Choosing moments to bound the energy of a nine-site piece of the triangular lattice in the Hubbard model

The sites, with one orbital each, lie on a triangular grid:

 1   2
       3   4   5
     6   7   8   9

The 13 nearest-neighbour bonds are 1–2–3–4–5, 6–7–8–9, 3–6, 3–7, 4–7, 4–8, 5–8 and 5–9. The Hamiltonian is H = −t Σ hᵢⱼ + U Σ nᵢ↑nᵢ↓, where hᵢⱼ = Σσ (c†ᵢσ cⱼσ + h.c.) hops along a bond. Here t = 1 and U = 2, so energies are in units of t.

E₀ is the lowest energy of this finite lattice model with eight electrons. Which of nine families of constraints raise a lower bound on it most cheaply?

Bounds are rounded outwards (lower ones down, upper ones up), and in the table of candidates, shares between 1.5% and 2% are rounded down. Unless stated otherwise, gaps and percentages come from the printed numbers.

The one-electron levels are −3.397, −1.894, −1.010, 0, 0.367, 0.777, 1.348, 1.759 and 2.050, so eight free electrons close a shell below a gap of 0.367, at a total of −12.60. With the interaction, the best determinant found, which breaks spin symmetry with |n↑ − n↓| up to 0.53, gives E₀ ≤ −9.0346, and a Lanczos vector of spin 0 over 15,876 determinants gives E₀ ≤ −9.4595. Their difference, 0.4249, serves as the correlation energy.

A ground state makes the matrix ⟨A†B⟩ positive semidefinite for A, B in any list of operators, and has ⟨A†(Σnᵢ − 8)⟩ = 0, so the least ⟨H⟩ under these conditions is a lower bound. The first list has 1, cᵢσ, nᵢ, nᵢ↑nᵢ↓, cᵢ↑cᵢ↓, the spins Sᵢ and their adjoints. Averaging over spin rotations leaves 270 unknown moments, and the bound is −12.4503. No state has the optimal moments found. They make site 2 empty, single and double with probabilities p₀ = 0.000, p₁ = 1.000 and p₂ = 0.000, for which Cauchy–Schwarz limits √(⟨h₁₂⟩² + ⟨h₂₃⟩²) to √(8p₁)(√p₀ + √p₂) = 0.00, yet they have √(1.749² + 0.867²) = 1.95.

At site 5 the equations of motion are
  [c₅↑, H] = −c₄↑ − c₈↑ − c₉↑ + 2n₅↓c₅↑,
  [n₅↓c₅↑, H] = 2n₅↓c₅↑ − (n₅↓c₄↑ − S⁻₅c₄↓ + c†₄↓c₅↑c₅↓) − (n₅↓c₈↑ − S⁻₅c₈↓ + c†₈↓c₅↑c₅↓) − (n₅↓c₉↑ − S⁻₅c₉↓ + c†₉↓c₅↑c₅↓).
They suggest some of these nine candidates, each taken together with adjoints, spin-rotated images and i ↔ j:
- Hubbard operators: nᵢ↓cᵢ↑ on the 9 sites
- bond hops: c†ᵢσ cⱼσ′ on the 13 bonds
- spin-dressed electrons: Sᶻᵢcⱼ↑ + S⁻ᵢcⱼ↓ on the 13 bonds
- charge-dressed electrons: nᵢcⱼ↑ on the 13 bonds
- exchange operators: Sᵢ·Sⱼ on the 13 bonds
- distant spin dressings: Sᶻᵢcₖ↑ + S⁻ᵢcₖ↓ on the 11 pairs i, k two bonds apart
- distant charge dressings: nᵢcₖ↑ on the 11 pairs i, k two bonds apart
- three-site density matrices: ρ ⪰ 0 on the 20 connected triples
- stationarity conditions: ⟨[H, A†B]⟩ = 0, true of any eigenstate, for A and B of the form cᵢ↑ or nᵢ↓cᵢ↑

Each round tries every candidate left. The table gives the share of the remaining gap that it closes, and in brackets the moments that it adds. Of those that close at least 2% and a third of the round's largest share, the best per added moment is kept. A row ends when its family is kept, and too large means over 3500 moments. Nothing tried in round 6 reaches 2%, so we stop there. Figures for sets whose bounds aren't printed use unrounded values.

candidate | round 1 | round 2 | round 3 | round 4 | round 5 | round 6
Hubbard operators | 75% (108)
bond hops | 69% (543) | 13% (517) | 6% (442) | 1.5% (375) | 2% (285) | 1.7% (285)
spin-dressed electrons | 0% (503) | 52% (616)
charge-dressed electrons | 42% (485) | 14% (598) | 11% (966) | 7% (1227) | too large | too large
exchange operators | 0% (245) | 0% (245) | <0.1% (230) | <0.1% (192) | <0.1% (132) | <0.1% (132)
distant spin dressings | 0% (389) | 26% (504) | 37% (871)
distant charge dressings | 1.8% (385) | 9% (500) | 4% (934) | 4% (1123) | too large | too large
three-site density matrices | 57% (1432) | 31% (1360) | 21% (1120) | 10% (1060)
stationarity conditions | 0% (144) | 0.2% (104) | 1% (104) | 1% (104) | 5% (66)

round | added | moments | largest block | seconds for the kept set | E₀ ≥ | gap/correlation energy
1 | Hubbard operators | 378 | 18 | 0.09 | −10.2003 | 174%
2 | spin-dressed electrons | 994 | 44 | 1.1 | −9.8149 | 84%
3 | distant spin dressings | 1865 | 66 | 3.1 | −9.6851 | 53%
4 | three-site density matrices | 2925 | 66 | 14 | −9.6632 | 48%
5 | stationarity conditions | 2991 | 66 | 15 | −9.6527 | 45%

The spin-dressed electrons work together with the Hubbard operators: they raise the bound by under 0.001 in round 1, but by 0.3854 in round 2. Once the Hubbard operators are in, the gain from bond hops falls from 2.063 to 0.097. Leaving one family out of the final set multiplies its gap by 3.0 (Hubbard operators), 2.1 (spin-dressed electrons), 1.35 (distant spin dressings), 1.15 (three-site density matrices) and 1.05 (stationarity conditions).

Here are some uncertified moments of the optima found, beside the trial state's. Spin correlations are left out where the energy needn't fix them yet.

moment | round 1 | round 2 | round 5 | trial state
⟨n₁⟩ | 0.974 | 0.957 | 0.972 | 0.991
⟨n₂⟩ | 1.002 | 0.985 | 1.001 | 1.015
⟨n₃⟩ | 0.857 | 0.852 | 0.872 | 0.896
⟨n₄⟩ | 0.875 | 0.925 | 0.871 | 0.805
⟨n₅⟩ | 0.814 | 0.791 | 0.808 | 0.843
⟨n₆⟩ | 0.948 | 0.956 | 0.931 | 0.922
⟨n₇⟩ | 0.817 | 0.819 | 0.840 | 0.830
⟨n₁↑n₁↓⟩ | 0.100 | 0.108 | 0.121 | 0.135
⟨n₂↑n₂↓⟩ | 0.158 | 0.156 | 0.165 | 0.178
⟨n₃↑n₃↓⟩ | 0.098 | 0.118 | 0.126 | 0.141
⟨n₄↑n₄↓⟩ | 0.079 | 0.121 | 0.115 | 0.091
⟨n₅↑n₅↓⟩ | 0.077 | 0.091 | 0.095 | 0.109
⟨n₆↑n₆↓⟩ | 0.085 | 0.112 | 0.105 | 0.117
⟨n₇↑n₇↓⟩ | 0.085 | 0.107 | 0.113 | 0.121
⟨h₁₂⟩ | 1.548 | 1.540 | 1.562 | 1.561
⟨h₂₃⟩ | 0.916 | 0.916 | 0.870 | 0.887
⟨h₃₄⟩ | 0.680 | 0.681 | 0.719 | 0.432
⟨h₃₆⟩ | 0.949 | 0.925 | 0.957 | 1.230
⟨h₃₇⟩ | 0.831 | 0.856 | 0.761 | 0.706
⟨h₄₅⟩ | 0.743 | 0.714 | 0.731 | 0.447
⟨h₄₇⟩ | 0.772 | 0.763 | 0.764 | 1.043
⟨S₁·S₂⟩ | – | −0.408 | −0.415 | −0.408
⟨S₂·S₃⟩ | – | −0.150 | −0.124 | −0.122
⟨S₃·S₄⟩ | – | −0.118 | −0.118 | −0.072
⟨S₃·S₆⟩ | – | −0.195 | −0.205 | −0.281
⟨S₃·S₇⟩ | – | −0.070 | −0.042 | −0.038
⟨S₄·S₅⟩ | – | −0.122 | −0.111 | −0.071

With the multipliers checked in interval arithmetic, the families kept give −9.6527 ≤ E₀ ≤ −9.4595. For other values of U, here is the bracket with the first list and Hubbard operators, and the share of it that one more family closes.

U | −8 | −2 | 1 | 4 | 8 | 16
E₀ ≤ | −35.920 | −17.014 | −10.865 | −7.701 | −5.874 | −4.523
E₀ ≥ | −36.992 | −17.476 | −11.169 | −8.846 | −7.295 | −5.921
bond hops | 4% | 13% | 16% | 14% | 12% | 7%
spin-dressed electrons | 13% | 31% | 60% | 56% | 56% | 55%
charge-dressed electrons | 40% | 34% | 20% | 14% | 14% | 17%
exchange operators | 0% | 0% | 0% | 0% | 0% | 0%
distant spin dressings | 3% | 22% | 40% | 26% | 29% | 32%
distant charge dressings | 5% | 17% | 15% | 7% | 7% | 9%
three-site density matrices | 40% | 33% | 42% | 37% | 45% | 53%
stationarity conditions | 0.2% | 0.2% | 0.2% | 0.3% | 1% | 1%